Certified bond orders and spin densities of a C₁₁H₁₁ radical with one square in the Hubbard model

The molecule is C₁₁H₁₁, with the SMILES [CH2]C=C(C=C)C=CC1=CC=C1. Its 11 carbons, numbered in that order, have one π orbital each, and the 11 bonds are 1–2–3–4–5, 6–7–8–9–10–11, 3–6 and 8–11. The Hamiltonian is H = −t Σ hᵢⱼ + U Σ nᵢ↑nᵢ↓, where hᵢⱼ = Σσ (c†ᵢσ cⱼσ + h.c.) hops along a bond. Here t = 1 and U = 4, so energies are in units of t.

Consider the lowest state of this finite lattice model with 11 π electrons and total spin S = Sᶻ = 1/2, or the equal mixture if there are several. We bound its expectation values of 12 local operators X, such as h₁₂, Sᶻ₉, n₁↑n₁↓ and S₁·S₂. A bond's order is ⟨hᵢⱼ⟩/2.

Bounds are rounded outwards (lower ones down, upper ones up). Ratios and percentages come from the printed numbers.

The Hückel levels are ±2.216, ±1.949, ±1.096, ±1, ±0.299 and 0, so 11 free electrons leave an open shell, with one in the orbital at 0. Atom by atom, the frontier orbital is (0, 0, 0, 0, 0, 0, 0, 0, 0.71, 0, −0.71) at 0. A Lanczos vector of spin 1/2 over 213,444 determinants shows that the lowest doublet has ⟨H⟩ ≤ −6.0659, against −5.0051 for the best determinant found, a correlation energy of 1.0608. So that doublet's ⟨X⟩ lies between the least and greatest values over all moments that obey its ceiling on ⟨H⟩, make ⟨A†B⟩ a positive semidefinite matrix, and have ⟨A†Z⟩ = 0 for Z = Σnᵢ − 11 and the total Sᶻ − 1/2 and S⁺. They are also invariant under particle–hole conjugation and the four permutations of the atoms that preserve H. A and B run over 1, cᵢσ, nᵢ, nᵢ↑nᵢ↓, cᵢ↑cᵢ↓ and the spins Sᵢ and the families below, together with adjoints, spin-rotated images and i ↔ j.

level | added | moments | ⟨H⟩ ≥ | room under the ceiling | room/correlation energy | seconds for all X
1 | nᵢ↓cᵢ↑ on the 11 atoms | 362 | −7.0182 | 0.9523 | 90% | 2.7
2 | Sᶻᵢcⱼ↑ + S⁻ᵢcⱼ↓ on the 11 bonds | 667 | −6.4669 | 0.4010 | 38% | 8.9
3 | Sᶻᵢcₖ↑ + S⁻ᵢcₖ↓ on the 11 pairs i, k two bonds apart; c†ⱼ↓cᵢ↑cᵢ↓ on the 11 bonds | 1743 | −6.2807 | 0.2148 | 20% | 81
4 | stationarity conditions, ⟨[H, A†B]⟩ = 0, true of any eigenstate, for A and B of the form cᵢ↑ or nᵢ↓cᵢ↑ | 1819 | −6.2739 | 0.2080 | 20% | 100

Each end of each interval on ⟨X⟩ has its own verified certificate.

X | free electrons | level 1 | level 2 | level 3 | level 4 | symmetry-averaged trial state
h₁₂ | 1.767 | [0.18, 1.87] | [0.59, 1.71] | [0.795, 1.620] | [0.946, 1.403] | 1.280
h₂₃ | 0.888 | [0.02, 1.39] | [0.26, 1.25] | [0.359, 1.139] | [0.430, 1.016] | 0.722
h₃₆ | 1.355 | [−0.40, 1.84] | [0.09, 1.65] | [0.370, 1.538] | [0.453, 1.372] | 1.007
h₆₇ | 1.134 | [−0.34, 1.92] | [0.12, 1.72] | [0.365, 1.561] | [0.436, 1.386] | 0.929
h₈₉ | 0.776 | [−0.05, 1.34] | [0.20, 1.16] | [0.332, 1.048] | [0.400, 0.920] | 0.690
h₁₂ − h₈₉ | 0.991 | [−0.78, 1.54] | [−0.29, 1.25] | [−0.045, 1.089] | [0.163, 0.909] | 0.590
Sᶻ₉ | 0.250 | [−0.25, 0.35] | [−0.24, 0.35] | [−0.231, 0.340] | [−0.229, 0.334] | 0.230
Sᶻ₁₀ | 0.000 | [−0.25, 0.50] | [−0.25, 0.46] | [−0.241, 0.380] | [−0.232, 0.359] | −0.121
n₁↑n₁↓ | 0.250 | [0.00, 0.22] | [0.015, 0.150] | [0.027, 0.130] | [0.049, 0.096] | 0.072
n₃↑n₃↓ | 0.250 | [0.00, 0.37] | [0.03, 0.24] | [0.049, 0.201] | [0.073, 0.174] | 0.116
S₁·S₂ | −0.293 | [−0.74, 0.74] | [−0.67, −0.19] | [−0.640, −0.307] | [−0.606, −0.335] | −0.528
S₂·S₃ | −0.074 | [−0.72, 0.72] | [−0.49, 0.07] | [−0.374, 0.006] | [−0.358, −0.005] | −0.174

Level 1 proves that the interaction lowers ⟨n₁↑n₁↓⟩. Level 3 proves that the interaction lowers ⟨S₁·S₂⟩. Level 4 proves that bond 1–2 has a higher order than 8–9. No level proves that the spin density on atom 10 is negative, as in the trial state. Subtracting level 4's intervals of h₁₂ and h₈₉ would give [0.026, 1.003], 1.31 times as wide as bounding the difference itself. Stationarity narrows the intervals by 1% for Sᶻ₉ up to 54% for n₁↑n₁↓.

A worse trial state raises the ceiling. At level 3 the interval for h₈₉ then grows like this:

ceiling raised by | room | interval | width/√room
0 | 0.2148 | [0.332, 1.048] | 1.5
0.2 | 0.4148 | [0.177, 1.157] | 1.5
0.6 | 0.8148 | [−0.043, 1.285] | 1.5
3 | 3.2148 | [−0.801, 1.415] | 1.2

From the first row to the third, the width goes as the room to the power 0.46, near the ½ expected if the least energy at fixed ⟨X⟩ is quadratic in ⟨X⟩.